A spin glass with local fields on the two-leg ladder, repeating every 24 sites

The infinite two-leg ladder consists of the integer points (x, y) with y = 0 or 1, with metric R² = x² + y². Spins σ = ±1 have H = −Σ J σσ′ − Σ η σ, with bonds on the pairs at R² = 1. The couplings have period (12,0). A cell's sites are a (0,0), b (1,0), c (2,0), d (3,0), e (4,0), f (5,0), g (6,0), h (7,0), i (8,0), j (9,0), k (10,0), l (11,0), m (0,1), n (1,1), o (2,1), p (3,1), q (4,1), r (5,1), s (6,1), t (7,1), u (8,1), v (9,1), w (10,1), x (11,1). Two letters name a bond, which may cross into the next cell. Unless listed, J = 1 and η = 0.

Sample 1: J = −1 on ab, bc, bn, co, ef, iu, kl, kw, mx; η = −1 on b, g, t, x; η = 1 on a, c, j, k; η = −2 on m, q; η = 2 on n, o, v.
Sample 2: J = −1 on mn, st, tu; η = −1 on l; η = 1 on a, h; η = −2 on w; η = 2 on b.
Sample 3: J = −1 on am, bn, kl, rs; η = −1 on b, e, r; η = 1 on t, u, w; η = −2 on g, n, p, v.
Sample 4: J = −1 on bn, hi, uv; η = −1 on e, s; η = 1 on a, t; η = −2 on h; η = 2 on j, p, v, w.

Bound each sample's ground-state energy per cell, E₀, over all configurations of the infinite lattice.

Per cell, E = −S + 2W, where S is the sum of the strengths |J| and |η|, and W is that sum over the broken (positive) terms. A loop with a negative product of J, or a path [a…b] with a negative product of J and its two end fields, must break one of these terms. If such loops and paths are weighted so that those through each term add to at most its strength, their total weight is at most W. Those tried here repeat no letter, paths have at most 6 terms, and loops must close in the infinite lattice.

Sample 1 has S = 54. Its shortest candidates have 3 terms ([am], [co], [mn], [mx]), and the best weights give W ≥ 3. Breaking co, m in every cell (a single letter is a field) would pay for these, but gives alxm no break. Allowing up to 4, 5 terms (22, 46 candidates) gives 17/2, 9.
The certificate puts weight 1 on [co], [mn], [mx], efrq, jkwv, [alk], [opq], [tuv], [ghij]. So E₀ ≥ −54 + 2·9 = −36.
Setting σ = −1 only on b, f, g, h, i, l, q, r, s, t, w, x breaks al, co, eq, ij, pq, tu, vw, m, so W = 9 and E₀ = −36. The shortest loops and paths proved 33% of W. A ground state can break terms with spare strength only at zero density, and here these are ab, am, bc, bn, cd, de, dp, fg, gs, ht, iu, lx, no, rs, st, wx, b, n, q, v.

Sample 2 has S = 43. Its shortest candidate has 3 terms ([al]), and the best weights give W ≥ 1. Breaking al in every cell would pay for it, but gives abnm no break. Allowing up to 4, 5, 6 terms (5, 10, 22 candidates) gives 3, 3, 4.
The certificate puts weight 1 on [al], abnm, ghts, [hijvw]. So E₀ ≥ −43 + 2·4 = −35.
Setting σ = −1 only on i, j, k, l, m, u, v, w, x breaks al, am, hi, st, so W = 4 and E₀ = −35. The shortest loops and paths proved 25% of W.

Sample 3 has S = 50. Its shortest candidates have 3 terms ([bn], [uv], [vw]), and the best weights give W ≥ 3. Breaking bn, uv, vw in every cell would pay for these, but gives alxm no break. Allowing up to 4, 5 terms (11, 19 candidates) gives 6, 7.
The certificate puts weight 1 on [uv], [vw], bcon, fgsr, klxw, [ght], [bamn]. So E₀ ≥ −50 + 2·7 = −36.
Setting σ = −1 on the whole cell breaks am, bn, kl, rs, t, u, w, so W = 7 and E₀ = −36. The shortest loops and paths proved 43% of W. Strength is spare on al, cd, de, dp, ef, eq, hi, ij, iu, jk, jv, mx, op, pq, qr, st, tu, e, g, n, p, r.

Sample 4 has S = 50. Its shortest candidates have 3 terms ([ht], [st]), and the best weights give W ≥ 1. Breaking t in every cell would pay for these, but gives abnm no break. Allowing up to 4, 5 terms (9, 17 candidates) gives 4, 5.
The certificate puts weight 1 on [ht], abnm, ijvu, [edp], [pqrs]. So E₀ ≥ −50 + 2·5 = −40.
Setting σ = −1 only on e, f, g, h, q, r, s, t, u breaks bn, de, iu, pq, t, so W = 5 and E₀ = −40. The shortest loops and paths proved 20% of W.

All this took 0.09 s, with the cell's loops and paths already listed.